Bounds on the charge gap of a C₁₂H₁₂ hydrocarbon with one hexagon in the extended Hubbard model

The molecule is C₁₂H₁₂, with the SMILES C=CC1=CC(=C)C(=C)C=C1C=C. Its 12 carbons, numbered in that order, have one π orbital each, and the 12 bonds are 1–2–3–4–5–6, 7–8, 9–10–11–12, 3–10, 5–7 and 7–9. The Hamiltonian is H = −t Σ hᵢⱼ + U Σ nᵢ↑nᵢ↓ + V Σ (nᵢ − 1)(nⱼ − 1), where hᵢⱼ = Σσ (c†ᵢσ cⱼσ + h.c.) hops along a bond. Here t = 1, U = 6 and V = 1 on the bonds, so energies are in units of t.

E(N) is the lowest energy of this finite lattice model with N π electrons and any spin. We bound Δ = E(13) + E(11) − 2E(12), the model's ionization energy less its electron affinity.

Bounds are rounded outwards (lower ones down, upper ones up). Differences and percentages come from the printed numbers.

The Hückel levels are ±2.3354, ±1.7145, ±1.4498, ±1, ±0.6607 and ±0.2607, so 12 free electrons close a shell below a gap of 0.5214. Atom by atom, the frontier orbitals are (0.24, 0.06, −0.22, −0.34, 0.13, 0.51, −0.13, −0.51, 0.34, 0.22, −0.06, −0.24) at −0.2607 and (0.24, −0.06, −0.22, 0.34, 0.13, −0.51, 0.13, −0.51, 0.34, −0.22, −0.06, 0.24) at 0.2607. The interaction alone is least for occupations such as 111111111110, 111111111111 and 211111111111, with 11, 12 and 13 electrons. The graph is bipartite, so particle–hole symmetry gives E(13) = E(11) + 6.

energy | N = 11 | N = 12 | N = 13 | second difference
free electrons | −14.5815 | −14.8422 | −14.5815 | 0.5214
least interaction energy | 0 | 0 | 6 | 6
best determinant found (upper bounds) | −5.556 | −4.519 | 0.444 | 3.926
Lanczos vector (upper bounds) | −7.194 | −5.717 | −1.194 | 3.046

The Lanczos vectors have spins 1/2, 0 and 1/2. To prove Δ > 0, lower bounds on E(11) and E(13) must add up to more than 2×(−5.717) = −11.434. For each N we minimize ⟨H⟩ over moments for which ⟨A†B⟩ is a positive semidefinite matrix and ⟨A†(Σnᵢ − N)⟩ = 0, averaging over the symmetry (1↔12, 2↔11, 3↔10, 4↔9, 5↔7, 6↔8), and verify the dual solution in interval arithmetic. For N = 11 and 13 every multiplet has a member with total Sᶻ = ½, so that is fixed too. Rung 0 draws A and B from 1, cᵢσ, nᵢ, nᵢ↑nᵢ↓, cᵢ↑cᵢ↓ and the spins Sᵢ, and each later rung adds a family, all together with adjoints, spin-rotated images and i ↔ j.

rung | added | most moments | seconds | E(11) ≥ | E(12) ≥ | E(13) ≥ | Δ ≥ | Δ ≤
0 | – | 468 | 0.8 | −15.389 | −14.843 | −9.389 | −13.344 | 21.298
1 | nᵢ↓cᵢ↑ on the 12 atoms | 672 | 1 | −10.240 | −8.068 | −4.240 | −3.046 | 7.748
2 | c†ᵢσ cⱼσ′ and cᵢσ cⱼσ′ on the 12 bonds | 1816 | 16 | −8.750 | −6.811 | −2.750 | −0.066 | 5.234
3 | Sᶻᵢcⱼ↑ + S⁻ᵢcⱼ↓ on the 12 bonds | 2506 | 24 | −8.303 | −6.257 | −2.303 | 0.828 | 4.126
4 | nᵢcⱼ↑ on the 12 bonds | 3628 | 59 | −8.027 | −6.156 | −2.027 | 1.380 | 3.924

Rung 3 is the first to prove Δ > 0. By the last, 12 electrons are favoured over both 11 and 13 for every chemical potential between −5.717 + 8.027 = 2.310 and −2.027 + 5.717 = 3.690. From rung 3 on, the interaction provably widens the free gap of 0.5214. The last brackets on the three energies are 0.833, 0.439 and 0.833 wide, which makes that on Δ 2.544 wide, or 84% of the trial states' |Δ|.

Rung 3 gives these bounds when it is told less about the sector.

rung 3 with | E(11) ≥ | E(12) ≥ | E(13) ≥ | Δ ≥ | Δ ≤
no condition on Sᶻ | −8.345 | −6.257 | −2.345 | 0.744 | 4.126
only ⟨Σnᵢ⟩ = N | −8.345 | −6.257 | −2.345 | 0.744 | 4.126

These are some of the last rung's uncertified moments, with the symmetry-averaged trial states' in brackets.

moment | N = 11 | N = 12 | N = 13
⟨n₁⟩ | 0.956 (0.960) | 1.000 (1.000) | 1.044 (1.040)
⟨n₂⟩ | 0.938 (0.960) | 1.000 (1.000) | 1.062 (1.040)
⟨n₃⟩ | 0.880 (0.864) | 1.000 (1.000) | 1.120 (1.136)
⟨n₄⟩ | 0.892 (0.896) | 1.000 (1.000) | 1.108 (1.105)
⟨n₅⟩ | 0.899 (0.900) | 1.000 (1.000) | 1.101 (1.100)
⟨n₆⟩ | 0.935 (0.920) | 1.000 (1.000) | 1.065 (1.080)
Σ⟨nᵢ↑nᵢ↓⟩ | 0.672 (0.736) | 0.869 (0.864) | 1.672 (1.736)

For other values of V rung 3 gives:

V | E(11) | E(12) | E(13) | Δ ≥ | trial Δ | Δ ≤
0 | [−7.252, −6.502] | [−5.418, −5.003] | [−1.252, −0.502] | 1.502 | 3.002 | 3.832
0.75 | [−8.018, −6.997] | [−6.024, −5.521] | [−2.018, −0.997] | 1.006 | 3.048 | 4.054
1.5 | [−8.925, −7.651] | [−6.781, −6.155] | [−2.925, −1.651] | 0.460 | 3.008 | 4.260
3 | [−12.584, −10.361] | [−10.179, −8.259] | [−6.584, −4.361] | −2.650 | 1.796 | 5.636
6 | [−39.095, −37.813] | [−38.011, −37.812] | [−33.095, −31.813] | 3.434 | 5.998 | 6.396